Lower bounds from smaller clusters, for charges (−2, +2, +1, −1) of masses (5, 1, 1, 1)

Four point charges move in continuous three-dimensional space, with H = Σ pᵢ²/2mᵢ + Σᵢ<ⱼ qᵢqⱼ/rᵢⱼ and ħ = 1. Particles 1 to 4 have charges −2, +2, +1, −1 and masses 5, 1, 1, 1. E is the bottom of the spectrum, at zero total momentum. Labels such as 12 name groups of particles. Bound E by splitting H.

Bounds are rounded outwards (lower ones down, upper ones up). Gaps, and percentages of them, come from the printed numbers.

If H is split into pieces, E is at least the sum of their ground energies. An attraction −g/r with kinetic energy νk²/2, where the momentum k is conjugate to the separation, has the ground energy −g²/(2ν). An isolated pair has ν = 1/mᵢ + 1/mⱼ:
attracting pairs | g | ν | energy alone
12 | 4 | 1.2 | −20/3
13 | 2 | 1.2 | −5/3
24 | 2 | 2 | −1
34 | 1 | 2 | −0.25

Drop the repulsions (14, 23) and divide each particle's kinetic energy equally among its attractions. Rounded down, the pairs get ν₁₂ = ν₁₃ = 0.6; ν₂₄ = ν₃₄ = 1, so E ≥ −½[16/0.6 + 4/0.6 + 4/1 + 1/1] ≥ −19.167. Better, particle 1 gives all to 12; 2 gives all to 12; 3 gives 0.8 to 13 and 0.2 to 34; 4 gives 0.8 to 24 and 0.2 to 34. Then ν₁₂ = 1.2; ν₁₃ = ν₂₄ = 0.8; ν₃₄ = 0.4, and E ≥ −½[16/1.2 + 2 × 4/0.8 + 1/0.4] ≥ −12.917.

At zero total momentum p₁ can be eliminated, and any combination Σcₙpₙ with cⱼ − cᵢ = 1 (and c₁ = 0) is conjugate to the separation of i and j. A semidefinite program picks
k₁₂ = p₂ + 0.154p₃ + 0.297p₄, ν₁₂ = 1.163
k₁₃ = 0.049p₂ + p₃ + 0.201p₄, ν₁₃ = 1.025
k₂₄ = −0.166p₂ + 0.111p₃ + 0.834p₄, ν₂₄ = 1.198
k₃₄ = 0.025p₂ − 0.436p₃ + 0.564p₄, ν₃₄ = 0.694
To three decimals, Σνk² is 1.199p₂² + 1.199p₃² + 1.198p₄² + 0.399p₂·p₃ + 0.399p₂·p₄ + 0.399p₃·p₄, and twice the kinetic energy is 1.2p₂² + 1.2p₃² + 1.2p₄² + 0.4p₂·p₃ + 0.4p₂·p₄ + 0.4p₃·p₄. Unrounded, the latter minus the former is positive semidefinite. So E ≥ −½[16/1.163 + 4/1.025 + 4/1.198 + 1/0.694] ≥ −11.220.

A triple can also keep part of a repulsion. Each takes a positive part of the kinetic form, which fixes its three ν (rounded here, with their shares of the isolated values; the rest of each is spent in triples that lack that pair). Its energy is at least inf (hφ)/φ for its Hamiltonian h and any φ > 0 (Barta). Here log φ is a polynomial of 255 terms in compactified distances, and Bernstein expansions verify the infimum. With optimized shares:
123: potential −1.96/r₁₂ − 1.96/r₁₃ + 1.94/r₂₃, with ν₁₂ = 0.5863 (49%), ν₁₃ = 0.7269 (61%), ν₂₃ = 0.7040 (35%). Its pair 12 alone would have −3.276, and the triple is above −3.2953.
124: potential −2.04/r₁₂ − 1.94/r₂₄ + 1.96/r₁₄, with ν₁₂ = 0.6136 (51%), ν₂₄ = 0.9309 (47%), ν₁₄ = 0.1050 (8.8%). Its pair 12 alone would have −3.391, and the triple is above −3.4049.
134: potential −0.04/r₁₃ − 0.38/r₃₄ + 0.04/r₁₄, with ν₁₃ = 0.1965 (16%), ν₃₄ = 0.7442 (37%), ν₁₄ = 0.1880 (16%). Its pair 34 alone would have −0.0970, and the triple is above −0.0978.
234: potential −0.06/r₂₄ − 0.62/r₃₄ + 0.06/r₂₃, with ν₂₄ = 0.4111 (21%), ν₃₄ = 1.2184 (61%), ν₂₃ = 0.2165 (11%). Its pair 34 alone would have −0.1577, and the triple is above −0.1586.
So E ≥ −3.2953 − 3.4049 − 0.0978 − 0.1586 ≥ −6.957.

From above, the separately calculated fragments 12 + 34 give E ≤ −6.916, which 200 correlated Gaussians don't improve. Relative to that energy:
pieces | E ≥ | gap | seconds
pairs, equal shares | −19.167 | 177% | –
pairs, tuned shares | −12.917 | 87% | –
pairs, mixed momenta | −11.220 | 62% | 0.06
triples | −6.957 | 0.59% | 89
Thus −6.957 ≤ E ≤ −6.916, from the row for triples. Triples close 99% of the gap that pairs leave.

The rest is uncertified. The triples' own trial energies add up to −6.922, so up to about 85% of their gap comes from bounding them, and the rest from the splitting. With the repulsions dropped, the best triples would give about −11.0. The last column is the loss, relative to |E|, of the best splitting without that triple and its copies.
triple | loss without it
123 | 23%
124 | 21%
134 | under 0.5%
234 | under 0.5%